Cutting a C₂₄H₁₆ non-Kekulé diradical with five hexagons into fragments: lower bounds in the extended Hubbard model

The molecule is C₂₄H₁₆, with the SMILES [CH2]c1cc2c3c(cc4cc(-c5ccccc5)ccc4c3c1)[CH]C=C2. Its 24 carbons, numbered in that order, have one π orbital each, and the 28 bonds are 1–2–…–16, 17–18–19–20–21, 22–23–24, 2–21, 4–24, 5–20, 6–22, 8–19, 10–17 and 11–16. The Hamiltonian is H = −t Σ hᵢⱼ + U Σ nᵢ↑nᵢ↓ + V Σ (nᵢ − 1)(nⱼ − 1), where hᵢⱼ = Σσ (c†ᵢσ cⱼσ + h.c.) hops along a bond. Here t = 1, U = 4 and V = 1.5 on the bonds, so energies are in units of t.

We bound E₀, the lowest energy of this finite lattice model with 24 π electrons, using interacting pieces of at most six atoms.

Bounds are rounded outwards (lower ones down, upper ones up, after a tiny safety margin that can shift even round values). Gaps and percentages come from the printed numbers.

From above, the best determinant found, with Sᶻ = 1, gives −17.645 and a matrix-product state of bond dimension 300 gives E₀ ≤ −20.013, with a hopping energy of −29.7. For a lower bound, put xᵢ = nᵢ − 1 and qᵢ = xᵢ²/2. Since Σxᵢ = 0, the on-site terms equal 4Σqᵢ. If H is cut into pieces, E₀ is at least the sum of their lowest eigenvalues, each taken over all electron numbers N and spins S (Anderson's bound).

Start with the bonds. Each term is shared equally among those of the 28 pieces that contain it. Like pieces share a row.

piece | how many | N, S | energy ≥
−h₁₂ + 4q₁ + (4/3)q₂ + (3/2)x₁x₂ | 1 | 2, 0 | −1.5001
−h₂₃ + (4/3)q₂ + 2q₃ + (3/2)x₂x₃ | 14 | 2, 0 | −1.9185
−h₄₅ + (4/3)(q₄ + q₅) + (3/2)x₄x₅ | 6 | 2, 0 | −2.0851
−h₁₂,₁₃ + 2(q₁₂ + q₁₃) + (3/2)x₁₂x₁₃ | 7 | 2, 0 | −1.7656

So E₀ ≥ −1.5001 − 14×1.9185 − 6×2.0851 − 7×1.7656 = −53.2289. The pieces' ground states disagree: ⟨q₂⟩ is 0.180 in {1, 2} but 0.240 in {2, 21} (the symmetry-averaged trial state has 0.181). Moving a little of a term to the piece where it contributes the higher energy raises the sum.

The next table tunes the shares, then adds a free-electron piece that spans the whole graph (its minimum is −Σ|one-electron levels|), and then lets overlapping pieces trade terms Sᵢ·Sⱼ, xᵢxⱼ and longer hops that cancel in the sum. A piece that lies inside a larger one is dropped. A linking piece is a bond that those rings miss, with its neighbours if that makes at most six.

pieces | how many | atoms in each | equal | tuned | free piece | trades | gap/hopping energy | seconds
bonds | 28 | 2 | −53.23 | −53.09 | −31.93 | −31.93 | 40% | 6.9
stars (an atom and its neighbours) | 23 | 3–4 | −28.63 | −24.22 | −24.19 | −23.94 | 13% | 9.7
connected triples | 41 | 3 | −32.51 | −29.08 | −26.50 | −26.26 | 21% | 23
hexagons with linking pieces | 7 | 4–6 | −26.85 | −25.42 | −24.05 | −23.83 | 13% | 27
connected sets of four | 68 | 4 | −32.78 | −23.86 | −23.85 | −23.07 | 10% | 100
bonds with all their neighbours | 27 | 4–6 | −28.42 | −23.20 | −23.20 | −22.04 | 6.8% | 110

For the bonds with all their neighbours, the three steps remove 62%, 0% and 14% of the equal shares' gap. The connected sets of four end above the hexagons with linking pieces, although the latter have up to six atoms.

Here is a whole certificate on the hexagons with linking pieces, with the shares from the column “free piece” rounded. A piece's slack is its mean in the trial state less its bound.

piece | copies | N, S | energy ≥ | slack
−0.9h₁₂ − 0.5(h₂₃ + h₂,₂₁) + 4q₁ + 4.6q₂ + 0.4q₃ + 0.5q₂₁ + 1.5x₁x₂ + 1.2x₂x₃ + 1.4x₂x₂₁ | 1 | 3, 1/2 or 5, 1/2 | −1.318 | 0.139
−0.4(h₂₃ + h₂,₂₁ + h₃₄) − 0.2h₄₅ − 0.1h₅,₂₀ − 0.3h₂₀,₂₁ − 0.6q₂ + 3.6q₃ + 2.3q₄ + 2.2q₅ + 2.1q₂₀ + 3.5q₂₁ + 0.3x₂x₃ + 0.1x₂x₂₁ + 1.5(x₃x₄ + x₂₀x₂₁) + 1.1x₄x₅ + 1.2x₅x₂₀ | 1 | 6, 0 | −1.156 | 0.637
−0.1h₄₅ − 0.5(h₄,₂₄ + h₆,₂₂) − (h₂₂,₂₃ + h₂₃,₂₄) + 1.7q₄ + 0.7q₅ + 2.2q₆ + 4(q₂₂ + q₂₃ + q₂₄) + 0.4x₄x₅ + 1.5(x₄x₂₄ + x₆x₂₂ + x₂₂x₂₃ + x₂₃x₂₄) + x₅x₆ | 1 | 6, 0 | −2.325 | 0.488
−0.3h₅₆ − 0.2(h₅,₂₀ + h₈,₁₉) − 0.4(h₆₇ + h₇₈) + 1.1q₅ + 1.8q₆ + 4q₇ + 1.4q₈ + 1.2q₁₉ + 1.9q₂₀ + 0.5x₅x₆ + 0.3x₅x₂₀ + 1.5(x₆x₇ + x₇x₈ + x₁₉x₂₀) | 1 | 6, 0 | −0.965 | 0.743
−0.4h₈₉ − 0.1h₈,₁₉ − 0.5(h₉,₁₀ + h₁₀,₁₇) − 0.8h₁₇,₁₈ − 0.6h₁₈,₁₉ + 2.6q₈ + 3.3q₉ + 3.5q₁₇ + 4q₁₈ + 2.8q₁₉ + 1.5(x₈x₉ + x₈x₁₉ + x₁₇x₁₈ + x₁₈x₁₉) + 0.4x₉x₁₀ + 0.7x₁₀x₁₇ | 1 | 6, 0 | −2.190 | 0.537
−0.4(h₉,₁₀ + h₁₀,₁₇) − h₁₀,₁₁ − 0.6(h₁₁,₁₂ + h₁₁,₁₆) + 0.7q₉ + 4(q₁₀ + q₁₁) + 0.4(q₁₂ + q₁₆) + 0.5q₁₇ + 1.1x₉x₁₀ + 1.5x₁₀x₁₁ + 0.8(x₁₀x₁₇ + x₁₁x₁₂ + x₁₁x₁₆) | 1 | 6, 0 | −2.224 | 0.405
−0.4(h₁₁,₁₂ + h₁₁,₁₆) − (h₁₂,₁₃ + h₁₃,₁₄ + h₁₄,₁₅ + h₁₅,₁₆) + 3.6(q₁₂ + q₁₆) + 4(q₁₃ + q₁₄ + q₁₅) + 0.7(x₁₁x₁₂ + x₁₁x₁₆) + 1.5(x₁₂x₁₃ + x₁₃x₁₄ + x₁₄x₁₅ + x₁₅x₁₆) | 1 | 6, 0 | −3.950 | 0.121
−0.1(h₁₂ + h₂₃ + h₂,₂₁ + h₉,₁₀ + h₁₀,₁₇) − 0.6(h₃₄ + h₆₇ + h₇₈ + h₈₉) − 0.7(h₄₅ + h₅₆ + h₅,₂₀ + h₈,₁₉ + h₂₀,₂₁) − 0.5(h₄,₂₄ + h₆,₂₂) − 0.2h₁₇,₁₈ − 0.4h₁₈,₁₉ − h₁₉,₂₀ | 1 | free | −10.009 | 1.054

So E₀ ≥ −1.318 − 1.156 − 2.325 − 0.965 − 2.190 − 2.224 − 3.950 − 10.009 = −24.137. The slacks add up to 4.124, which is this certificate's gap, and 26% of that lies in the free piece. The best entry in the table of all the cuts gives −22.04 ≤ E₀ ≤ −20.013.